Ground-state bootstrap of two coupled Kerr oscillators with one- and two-photon driving

Bosonic modes a and b have, with no cut-off on the number of quanta,
  H = a†²a² + 2a†a − 2(a†² + a²) + 2b†²b² − 2(b† + b) + (a†b + b†a).
Bound its lowest eigenvalue E₀ on both sides.

Bounds, including derived ones, are rounded outwards (lower ones down, upper ones up). Widths and growth factors come from the printed numbers, and keep two significant digits.

Means are taken in a ground state, averaged over complex conjugation, so they are real. The equations of motion are
  [a, H] = 2a†a² − 4a† + 2a + b
  [b, H] = 4b†b² + a − 2
Stationarity, ⟨[O, H]⟩ = 0, gives
  O = a: 2⟨a†a²⟩ − 2⟨a⟩ + ⟨b⟩ = 0
  O = b: 4⟨b†b²⟩ + ⟨a⟩ − 2 = 0
  O = a²: 4⟨a†a³⟩ + 6⟨a²⟩ − 8⟨a†a⟩ + 2⟨ab⟩ − 4 = 0
  O = a†b: −2⟨a†b†a²⟩ + 4⟨b†²ab⟩ + ⟨a†a⟩ + 4⟨ab⟩ − 2⟨b†a⟩ − ⟨b†b⟩ − 2⟨a⟩ = 0
  O = ab: 2⟨a†a²b⟩ + 4⟨b†ab²⟩ + ⟨a²⟩ + 2⟨ab⟩ − 4⟨b†a⟩ + ⟨b²⟩ − 2⟨a⟩ = 0
No operator lowers the ground energy, so ⟨O†[H, O]⟩ ≥ 0:
  O = a: −2⟨a†²a²⟩ + 4⟨a²⟩ − 2⟨a†a⟩ − ⟨b†a⟩ ≥ 0
  O = a†: 2⟨a†²a²⟩ − 4⟨a²⟩ + 6⟨a†a⟩ + ⟨b†a⟩ + 2 ≥ 0
  O = b: −4⟨b†²b²⟩ − ⟨b†a⟩ + 2⟨b⟩ ≥ 0
  O = b†: 4⟨b†²b²⟩ + ⟨b†a⟩ + 8⟨b†b⟩ − 2⟨b⟩ ≥ 0
  O = a†a: 8⟨a²⟩ − ⟨b†a⟩ ≥ 0
  O = a†b: 2⟨a†²b†a²b⟩ − 4⟨a†b†²ab²⟩ − ⟨a†b†a²⟩ − 4⟨b†a²b⟩ + 6⟨a†b†ab⟩ + ⟨b†²ab⟩ − 4⟨b†²b²⟩ + 2⟨a†ab⟩ − ⟨b†a⟩ + 2⟨b†b⟩ + 2⟨b⟩ ≥ 0

For a short certificate, H equals −6.15 + v†Gv, where the positive pivots of G's Gaussian elimination show that it is a sum of squares:
  v = (a², b†b, b, a, b†, a†, 1), G = [1, 0, 0, 0, 0, 0, −1.451; 0, 2, 0.9202, 0.0377, −0.9202, −0.0377, −2.118; 0, 0.9202, 1.6652, 1.091, 0, −0.342, −1.774; 0, 0.0377, 1.091, 1.832, 0.342, −0.549, −0.051; 0, −0.9202, 0, 0.342, 0.5708, −0.091, 0.6942; 0, −0.0377, −0.342, −0.549, −0.091, 0.168, 0.051; −1.451, −2.118, −1.774, −0.051, 0.6942, 0.051, 5.4112], pivots ≈ 1.0, 2.0, 1.2, 0.90, 0.0030, 0.0031, 0.028
So E₀ ≥ −6.15.

By themselves, squares O†O with O above degree 2 add nothing, since their leading terms can't cancel. They count in the rows that impose both ⟨O†O⟩ ≥ 0 and ⟨O†[H, O]⟩ ≥ 0. The table has the least and greatest ⟨H⟩ that the constraints allow, for all O up to a degree, from exactly checked semidefinite duals. The width between them is relative to 0.595, the best upper bound's gain over the best coherent state, whose energy is about −5.265.

constraints | free moments | lower | upper | width | seconds
squares only | 37 | −5.8658 | none | — | 0.05
both, degree 2 | 51 | −5.8658 | −4.429 | 2.4 | 0.1
both, degree 3 | 120 | −5.860216 | −5.8579 | 0.0039 | 2
both, degree 4 | 228 | −5.860173581 | −5.860173567 | 2.4×10⁻⁸ | 24

A trial state with 30 oscillator states a mode gives E₀ ≤ −5.860173579. With constraints left out at degree 3, each bound's distance from the opposite end of the best interval, [−5.860173581, −5.860173579], grows by the factor in brackets:

restriction | lower | upper
O above degree 2 only annihilates | −5.8633 (×74) | −5.591 (×120)
O above degree 2 has at most one creation operator | −5.86070 (×12) | −5.739 (×53)
no O above degree 2 mixes modes | −5.86043 (×6.0) | −5.830 (×13)
⟨O†[H, O]⟩ ≥ 0 only to degree 2, stationarity kept | −5.86030 (×3.0) | −5.778 (×36)
⟨O†O⟩ only to degree 2 | −5.8638 (×85) | −5.776 (×37)

With ⟨H⟩ at most the trial state's energy, the constraints bound other means, beside uncertified values.

mean of | certified at degree 3 | an optimum with squares only
a†a | [1.30197, 1.30224] | 1.30
b†b | [1.05505, 1.05511] | 1.06
a†²a² | [2.00712, 2.00735] | 2.01
a† + a | [−2.26122, −2.26079] | −2.24
a†² + a² | [2.80820, 2.80839] | 2.81
a†b + b†a | [−2.20189, −2.20142] | −2.19
a†b† + ab | [−2.16577, −2.16541] | −2.16
a†b†ab | [1.33960, 1.33989] | 1.34

The best coherent state, rounded to a = −1.2 and b = 0.9, gives E₀ ≤ −5.254. The ratio ⟨a†²a²⟩/⟨a†a⟩² is in [1.1835, 1.1842], so the quanta are bunched. The variance of i(a† − a) is in [0.7955, 0.7963], below the vacuum's 1. The covariance of a†a and b†b is negative, in [−0.03441, −0.03375].